Casimir bounds for a Heisenberg magnet in a field on an infinite chain of linked triangles

Site i has spin sᵢ and spin vector Sᵢ (ħ = 1). H is the sum of h over all shifts of the site numbers by multiples of 3. Enclose the ground-state energy per cell, e₀, for
  (a) h = S₁·S₂ + S₁·S₃ + S₂·S₃ + S₃·S₄ − (5/2)(S₁ᶻ + S₂ᶻ + S₃ᶻ), with spin 1/2 on sites 1 and 3; 1 on site 2
  (b) h = S₁·S₂ + 2S₁·S₃ + S₂·S₃ + S₃·S₄ − (1/2)(S₁ᶻ + S₂ᶻ + S₃ᶻ), with all spins 1/2

Bounds are rounded outwards (lower ones down, upper ones up). Percentages come from the rounded numbers as printed.

(a) Giving each term its own lowest eigenvalue, e₀ ≥ −17/2. Larger blocks can do better, and the addition of angular momenta solves some of them. Translates of a term count as the same term.

If the spins of two groups of sites add up to p ≥ q, the scalar product of their spin vectors is at least −q(p + 1). Two groups of sites whose spins add up to p and q have, at total spin S, a scalar product of at least [S(S+1) − p(p+1) − q(q+1)]/2. When a block's field μ equals one of its allowed values of S, S(S+1)/2 − μS is least there. Allowing single bonds to take shares of the field, write h as the sum of the left sides in
  (3/4)S₄·S₃ ≥ −(3/4)·(1/2)·(3/2) = −9/16
  (1/4)[S₄·S₃ − (S₃ + S₄)ᶻ] ≥ (1/4)[(2 − 2·(3/4))/2 − 1] = −3/16
  (1/6)S₁·S₂ ≥ −(1/6)·(1/2)·2 = −1/6
  (5/6)[S₁·S₂ − (3/2)(S₁ + S₂)ᶻ] ≥ (5/6)[(15/4 − 3/4 − 2)/2 − 9/4] = −35/24
  S₁·S₃ − (S₁ + S₃)ᶻ ≥ (2 − 2·(3/4))/2 − 1 = −3/4
  (1/6)S₂·S₃ ≥ −1/6
  (5/6)[S₂·S₃ − (3/2)(S₂ + S₃)ᶻ] ≥ (5/6)[(15/4 − 2 − 3/4)/2 − 9/4] = −35/24
The shared terms add up: 3/4 + 1/4 = 1 for S₃·S₄; −1/4 − (5/6)·(3/2) − 1 = −5/2 for S₁ᶻ; −1/4 − 1 − (5/6)·(3/2) = −5/2 for S₃ᶻ; 1/6 + 5/6 = 1 for S₁·S₂, S₂·S₃; −(5/6)·(3/2) − (5/6)·(3/2) = −5/2 for S₂ᶻ. So e₀ ≥ −19/4 = −4.75.

Allowing stars (a site with some of its neighbours), write h as the sum of the left sides in
  (5/8)[S₄·S₃ − (S₃ + S₄)ᶻ] ≥ (5/8)[(2 − 2·(3/4))/2 − 1] = −15/32
  (5/6)[S₁·S₂ − (3/2)(S₁ + S₂)ᶻ] ≥ −35/24
  (5/8)[S₁·S₃ − (S₁ + S₃)ᶻ] ≥ −15/32
  (5/6)[S₂·S₃ − (3/2)(S₂ + S₃)ᶻ] ≥ −35/24
  (1/24)S₄·(S₃ + S₆) ≥ −(1/24)·(1/2)·2 = −1/24
  (1/6)S₄·(S₃ + S₅ + S₆) ≥ −(1/6)·(1/2)·3 = −1/4
  (1/6)S₃·(S₁ + S₂ + S₄) ≥ −1/4
Here 5/8 + 1/24 + 1/6 + 1/6 = 1 for S₃·S₄, S₁·S₃; −5/8 − (5/6)·(3/2) − 5/8 = −5/2 for S₁ᶻ; −5/8 − 5/8 − (5/6)·(3/2) = −5/2 for S₃ᶻ; 5/6 + 1/6 = 1 for S₁·S₂, S₂·S₃; −(5/6)·(3/2) − (5/6)·(3/2) = −5/2 for S₂ᶻ. So e₀ ≥ −211/48 ≥ −4.3959.

Over all pairs of a group with total spin S, Σ Sᵢ·Sⱼ = [S(S+1) − Σ sᵢ(sᵢ+1)]/2. Allowing fully connected groups, write h as the sum of the left sides in
  (1/2)(−S₂ᶻ) ≥ −1/2
  (1/2)S₄·S₃ ≥ −(1/2)·(1/2)·(3/2) = −3/8
  (1/2)[S₄·S₃ − (S₃ + S₄)ᶻ] ≥ (1/2)[(2 − 2·(3/4))/2 − 1] = −3/8
  S₁·S₂ + S₁·S₃ + S₂·S₃ − 2(S₁ + S₂ + S₃)ᶻ ≥ (6 − 2·(3/4) − 2)/2 − 4 = −11/4
Here −1/2 − 1·2 = −5/2 for S₂ᶻ, S₁ᶻ, S₃ᶻ; 1/2 + 1/2 = 1 for S₃·S₄. So e₀ ≥ −4.

For an upper bound, take the state, repeated every six sites, with
  S₃ + S₆ (spin 1) and S₄ + S₇ (spin 1) coupled to spin 1 up, with scalar product −1 and ⟨S₃ᶻ⟩ = ⟨S₄ᶻ⟩ = ⟨S₆ᶻ⟩ = ⟨S₇ᶻ⟩ = 1/4
  S₂ᶻ = S₅ᶻ = 1
In a group of sites at its largest spin p, Sᵢ acts as sᵢ/p times the group's spin, and an inner bond gives sᵢsⱼ. The moments follow from a rule: if spins p and q are coupled to total spin S with Sᶻ = S, the first has the mean z component [S(S+1) + p(p+1) − q(q+1)]/(2S + 2). A bond between separate factors of the state gives ⟨Sᵢᶻ⟩⟨Sⱼᶻ⟩. Two cells give e₀ ≤ [1/4 + (1/4)·(1/4) + 1/4 − 1/4 + 1/4 − 1/4 + 1/4 − 1/4 − (5/2)·3]/2 = −115/32 ≤ −3.5937.

Hence −4 ≤ e₀ ≤ −3.5937, a gap of 11% of the trial energy's depth below the spectrum's mean (at 0). A ring of 9 sites gives −3.733 (uncertified).

(b) Term by term, e₀ ≥ −9/2.

Allowing single bonds to take shares of the field, write h as the sum of the left sides in
  (3/4)S₄·S₃ ≥ −9/16
  (1/4)[S₄·S₃ − (S₃ + S₄)ᶻ] ≥ −3/16
  (3/4)S₁·S₂ ≥ −9/16
  (1/4)[S₁·S₂ − (S₁ + S₂)ᶻ] ≥ −3/16
  2S₁·S₃ ≥ −2·(1/2)·(3/2) = −3/2
  (3/4)S₂·S₃ ≥ −9/16
  (1/4)[S₂·S₃ − (S₂ + S₃)ᶻ] ≥ −3/16
Here 3/4 + 1/4 = 1 for S₃·S₄, S₁·S₂, S₂·S₃; −1/4 − 1/4 = −1/2 for S₁ᶻ, S₃ᶻ, S₂ᶻ. So e₀ ≥ −15/4 = −3.75.

Allowing stars, write h as the sum of the left sides in
  (2/3)S₁·(S₂ + S₃) ≥ −(2/3)·(1/2)·2 = −2/3
  (1/3)S₄·(S₃ + S₅ + S₆) ≥ −(1/3)·(1/2)·(5/2) = −5/12
  (1/3)[S₃·(S₁ + S₂) − (3/2)(S₁ + S₂ + S₃)ᶻ] ≥ (1/3)[(15/4 − 3/4 − 2)/2 − 9/4] = −7/12
  (2/3)S₃·(S₁ + S₂ + S₄) ≥ −(2/3)·(1/2)·(5/2) = −5/6
Here 2/3 + 1/3 = 1 for S₁·S₂; 2/3 + 1/3 + 1/3 + 2/3 = 2 for S₁·S₃; 1/3 + 2/3 = 1 for S₃·S₄, S₂·S₃; −(1/3)·(3/2) = −1/2 for S₃ᶻ, S₁ᶻ, S₂ᶻ. So e₀ ≥ −5/2 = −2.5.

Allowing fully connected groups, write h as the sum of the left sides in
  S₄·(S₃ + S₆) ≥ −(1/2)·2 = −1
  (2/3)[S₁·S₂ + S₁·S₃ + S₂·S₃] ≥ (2/3)(3/4 − 3·(3/4))/2 = −1/2
  (1/3)[S₁·S₂ + S₁·S₃ + S₂·S₃ − (3/2)(S₁ + S₂ + S₃)ᶻ] ≥ (1/3)[(15/4 − 3·(3/4))/2 − 9/4] = −1/2
Here 1 + 2/3 + 1/3 = 2 for S₁·S₃; 2/3 + 1/3 = 1 for S₁·S₂, S₂·S₃; −(1/3)·(3/2) = −1/2 for S₁ᶻ, S₂ᶻ, S₃ᶻ. So e₀ ≥ −2.

For an upper bound, take the state, repeated every three sites, with
  the singlet S₁·S₃ = −3/4
  S₂ᶻ = 1/2
This gives ⟨h⟩ = 2·(−3/4) − (1/2)·(1/2) = −7/4 = −1.75.

Hence −2 ≤ e₀ ≤ −1.75, a gap of 14% of the trial energy's depth below the spectrum's mean (at 0). A ring of 12 sites gives −1.810.